Exactly solvable pieces for the SU(3) Heisenberg model on the J₁–J₂–J₃ honeycomb lattice, J = (1, 1/3, 1/2)

SU(3) spins, each with three colours, sit on the infinite J₁–J₂–J₃ honeycomb lattice. Its 2D cell has two sites (A1, A2), and A2(−1,0) is A2 shifted by (−1,0) cells. Each cell's twelve bonds form three symmetry classes:
class 1, J₁ = 1: A1–A2, A1–A2(−1,0), A1–A2(0,−1) (first neighbours, making a connected net)
class 2, J₂ = 1/3: A1–A1(1,0), A1–A1(0,1), A1–A1(1,−1), A2–A2(1,0), A2–A2(0,1), A2–A2(1,−1) (second neighbours, making separate nets)
class 3, J₃ = 1/2: A1–A2(1,−1), A1–A2(−1,1), A1–A2(−1,−1) (third neighbours, making separate nets)
H = Σ J Pᵢⱼ counts each bond once, and Pᵢⱼ swaps two sites' colours. Bound the ground-state energy per site, e.

Decimal bounds are rounded outwards (lower ones down, upper ones up). Gaps and percentages come from the printed numbers.

Let pₖ be the mean of ⟨P⟩ over class k. The classes have 3/2, 3 and 3/2 bonds per site, so e = (3/2)p₁ + p₂ + (3/4)p₃. An operator inequality on a small piece, averaged over its symmetry copies, constrains p₁, p₂ and p₃ in any state. Minimizing e under such constraints gives a lower bound. A piece's sites are numbered as listed. The sum C of all swaps within a set equals Σ (column − row) over the boxes of its Young diagram, which has at most three rows, and subsets' diagrams combine by the Littlewood–Richardson rule. Diagrams are given by row lengths, in the order of the C terms.

Single bonds allow −1 ≤ p₁, p₂, p₃ ≤ 1, so e ≥ −13/4, with the optimum p = (−1, −1, −1).

Stars.
(a) On the four-arm star {A1, A2, A1(1,0), A2(−1,0), A2(0,−1)}, P₁₂+P₁₃+P₁₄+P₁₅ = C(1…5) − C(2…5) has minimum −2, at [2,2,1] [2,2] (C = −2, 0) and [3,1,1] [3,1] (C = 0, 2), and next −1, at [4,1] [4] (C = 5, 6). Its bonds 1–2, 1–4, 1–5 (class 1) and 1–3 (class 2) give 3p₁ + p₂ ≥ −2, which the last optimum's −4 violates.
(b) On the six-arm star {A1, A2, A2(−1,0), A2(0,−1), A2(1,−1), A2(−1,1), A2(−1,−1)}, P₁₂+P₁₃+P₁₄+P₁₅+P₁₆+P₁₇ = C(1…7) − C(2…7) has minimum −2, at [3,3,1] [3,3] (C = 1, 3), [4,2,1] [4,2] (C = 3, 5) and [5,1,1] [5,1] (C = 7, 9), and next −1. Its bonds 1–2, 1–3, 1–4 (class 1) and 1–5, 1–6, 1–7 (class 3) give 3p₁ + 3p₃ ≥ −2, which the last optimum's −6 violates.
(c) On the nine-arm star {A1, A2, A1(1,0), A1(−1,0), A1(0,1), A1(0,−1), A2(−1,0), A2(0,−1), A1(1,−1), A1(−1,1)}, P₁₂+P₁₃+P₁₄+P₁₅+P₁₆+P₁₇+P₁₈+P₁₉+P₁,₁₀ = C(1…10) − C(2…10) has minimum −2, at [5,4,1] [5,4] (C = 10, 12), [6,3,1] [6,3] (C = 13, 15), [7,2,1] [7,2] (C = 18, 20) and others, and next −1. Its bonds 1–2, 1–7, 1–8 (class 1) and 1–3, 1–4, 1–5, 1–6, 1–9, 1–10 (class 2) give 3p₁ + 6p₂ ≥ −2, which the last optimum's −9 violates.
By (a), (b) and (c), e = (1/10)(3p₁ + p₂) + (1/4)(3p₁ + 3p₃) + (3/20)(3p₁ + 6p₂) ≥ −1/5 − 1/2 − 3/10 = −1, now at p = (−2/3, 0, 0).

Simplices.
(d) On the 5-site simplex {A1, A2, A1(1,0), A2(0,−1), A2(1,−1)}, P₁₂+P₁₃+P₁₄+P₁₅+P₂₃+P₂₄+P₂₅+P₃₄+P₃₅+P₄₅ = C(1…5) has minimum −2, at [2,2,1], and next 0, at [3,1,1]. Its bonds 1–2, 1–4, 2–3, 3–5 (class 1), 1–3, 2–4, 2–5, 4–5 (class 2) and 1–5, 3–4 (class 3) give 4p₁ + 4p₂ + 2p₃ ≥ −2, which the last optimum's −8/3 violates.
The new optimum also rests on a piece of an earlier kind.
(e) On the three-arm star {A1, A2, A2(−1,0), A2(0,−1)}, P₁₂+P₁₃+P₁₄ = C(1…4) − C(2…4) has minimum −2, at [2,1,1] [2,1] (C = −2, 0), and next −1, at [3,1] [3] (C = 2, 3). Its three bonds of class 1 give 3p₁ ≥ −2, which the last optimum's −2 just meets.
By (e), (b) and (d), e = (1/12)(3p₁) + (1/12)(3p₁ + 3p₃) + (1/4)(4p₁ + 4p₂ + 2p₃) ≥ −1/6 − 1/6 − 1/2 = −5/6, now at p = (−2/3, 1/6, 0).

Complete multipartite pieces.
(f) On the complete bipartite graph of 3 + 3 sites {A1, A1(1,0), A1(1,−1), A2, A2(0,−1), A2(1,−1)}, P₁₄+P₁₅+P₁₆+P₂₄+P₂₅+P₂₆+P₃₄+P₃₅+P₃₆ = C(1…6) − C(4…6) − C(1…3) has minimum −3, at [2³] [2,1] [2,1] (C = −3, 0, 0), [3,2,1] [3] [2,1] (C = 0, 3, 0) and [3,3] [3] [3] (C = 3, 3, 3), up to swapping like groups of sites, and next −1. Its bonds 1–4, 1–5, 2–4, 2–6, 3–5, 3–6 (class 1) and 1–6, 2–5, 3–4 (class 3) give 6p₁ + 3p₃ ≥ −3, which the last optimum's −4 violates.
By (d) and (f), e = (1/4)(4p₁ + 4p₂ + 2p₃) + (1/12)(6p₁ + 3p₃) ≥ −1/2 − 1/4 = −3/4, now at p = (−1/3, 0, −1/3).

Pieces with weighted inner bonds.
(g) On the 7-site piece {A1, A2, A1(1,0), A1(0,1), A2(0,−1), A1(1,−1), A2(1,−1)}, 7(P₁₂+P₁₃+P₂₃) + 3(P₁₄+P₁₅+P₁₆+P₁₇+P₂₄+P₂₅+P₂₆+P₂₇+P₃₄+P₃₅+P₃₆+P₃₇) = 3C(1…7) − 3C(4…7) + 4C(1…3) has minimum −9, at [3,2,2] [2,1,1] [1³] (C = −1, −2, −3), [3,3,1] [2,2] [1³] (C = 1, 0, −3), [4,2,1] [3,1] [1³] (C = 3, 2, −3) and others, and next −3. Its five class-1, seven class-2 and three class-3 bonds, counted with their weights, give 23p₁ + 25p₂ + 9p₃ ≥ −9, which the last optimum's −32/3 violates.
By (b), (f) and (g), e = (1/15)(3p₁ + 3p₃) + (19/300)(6p₁ + 3p₃) + (1/25)(23p₁ + 25p₂ + 9p₃) ≥ −2/15 − 19/100 − 9/25 = −41/60, now at p = (−1/3, 1/15, −1/3).

Trial states give upper bounds.
A group of n sites, antisymmetrized in n colours, has P = −1 inside. Between groups of n and m sites with s colours in common, ⟨P⟩ = s/(nm).
Colour {A1, A2(0,−1)} with 1,2, {A2, A1(1,0)} with 1,3 and {A1(0,1), A2(0,1)} with 2,3, and repeat by (1,1) and (1,−2). Then p₁ = (3 × (−1) + 6 × 1/4)/9 = −1/6, p₂ = 1/4 and p₃ = (6 × 1/4 + 3 × 1/2)/9 = 1/3, so e ≤ 1/4 = 0.25.
Colour {A1, A1(−1,0), A2(−1,0)} with 1,2,3 and {A2, A1(1,0), A2(1,0)} with 1,2,3, and repeat by (1,1) and (1,−2). Then p₁ = (4 × (−1) + 5 × 1/3)/9 = −7/27, p₂ = (2 × (−1) + 16 × 1/3)/18 = 5/27 and p₃ = 1/3, so e ≤ 5/108 < 0.0463.
Random colours have e = 13/12, and the second state gains 28/27 on that.

Each row keeps the pieces above it, except in the last column. Gaps run from the exact fractions above to the 5/108 of the second state, relative to that gain.
pieces added | inequalities kept for these pieces (the strongest for each left side) | e ≥ | gap | e ≥ from these and single bonds
single bonds | 6 | −3.2500 | 318% | −3.2500
stars | 22 | −1.0000 | 101% | −1.0000
simplices | 7 | −0.8334 | 85% | −1.2500
complete multipartite pieces | 26 | −0.7500 | 77% | −0.9500
pieces with weighted inner bonds | 642 | −0.6834 | 70% | −0.7345
The last column also rests on:
  4p₁ + 5p₂ + 2p₃ ≥ −3, from equal weights on the complete multipartite graph of 1 + 1 + 5 sites {A1, A1(1,0), A2, A1(0,1), A2(0,−1), A1(1,−1), A2(1,−1)}
  5p₁ + 5p₂ + 8p₃ ≥ −6, from weights 3 (1–2, 1–3, 1–4, 1–5) and 2 (3–4, 3–5, 4–5) on the 5-site piece {A1, A2(−1,−1), A2, A1(1,−1), A2(1,−1)}
  12p₁ + 6p₂ + 6p₃ ≥ −6, from weights 3 (1–2, 1–3, 1–4, 1–5, 2–3, 2–4, 2–5) and 1 (3–4, 3–5, 4–5) on the 5-site simplex {A1, A1(1,0), A2, A2(0,−1), A2(1,−1)}
  for simplices, e = (1/2)p₁ + (1/4)p₃ + (1/4)(4p₁ + 4p₂ + 2p₃) ≥ −1/2 − 1/4 − 1/2 = −5/4
  for complete multipartite pieces, e = (7/60)(6p₁ + 3p₃) + (1/5)(4p₁ + 5p₂ + 2p₃) ≥ −7/20 − 3/5 = −19/20
  for pieces with weighted inner bonds, e = (5/644)(5p₁ + 5p₂ + 8p₃) + (43/483)(12p₁ + 6p₂ + 6p₃) + (11/644)(23p₁ + 25p₂ + 9p₃) ≥ −15/322 − 86/161 − 99/644 = −473/644
Of the inequalities kept in all rows together, 687 aren't printed above, as no bound in the table needs them.

So −0.6834 ≤ e ≤ 0.0463. The second state leaves slack 20/9 in (b), 22/9 in (f) and 32/3 in (g). Multiplied by 1/15, 19/300 and 1/25, that is 20.3%, 21.2% and 58.5% of the gap of 197/270. With e ≤ 5/108, single bonds and the lettered inequalities force p₁ ≥ −0.667; −0.834 ≤ p₂ ≤ 0.797.

Varying J₂ alone also uses:
  6p₂ ≥ −2, from equal weights on the six-arm star {A1, A1(1,0), A1(−1,0), A1(0,1), A1(0,−1), A1(1,−1), A1(−1,1)}
  3p₁ + 6p₂ + 3p₃ ≥ −2, from equal weights on the twelve-arm star {A1, A2, A1(1,0), A1(−1,0), A1(0,1), A1(0,−1), A2(−1,0), A2(0,−1), A1(1,−1), A1(−1,1), A2(1,−1), A2(−1,1), A2(−1,−1)}
  19p₁ + 26p₂ + 9p₃ ≥ −9, from weights 7 (1–2), 4 (1–3, 1–4, 1–5, 1–6, 1–7, 2–3, 2–4, 2–5, 2–6, 2–7) and 1 (3–4, 3–5, 3–6, 3–7, 5–6, 5–7, 6–7) on the 7-site piece {A1, A1(1,0), A2, A1(0,1), A2(0,−1), A1(1,−1), A2(1,−1)}
The bound is then a broken line:
J₂ | optimal p | e ≥
0 to 25/56 | (−1/3, 1/15, −1/3) | −3/4 + (1/5)J₂
25/56 to 5/8 | (−3/14, 0, −19/42) | −37/56
5/8 to 7/10 | (−1/14, −2/7, −1/42) | −1/8 − (6/7)J₂
7/10 to 1 | (−1/18, −11/36, 0) | −1/12 − (11/12)J₂
1 to 2 | (0, −1/3, 0) | −J₂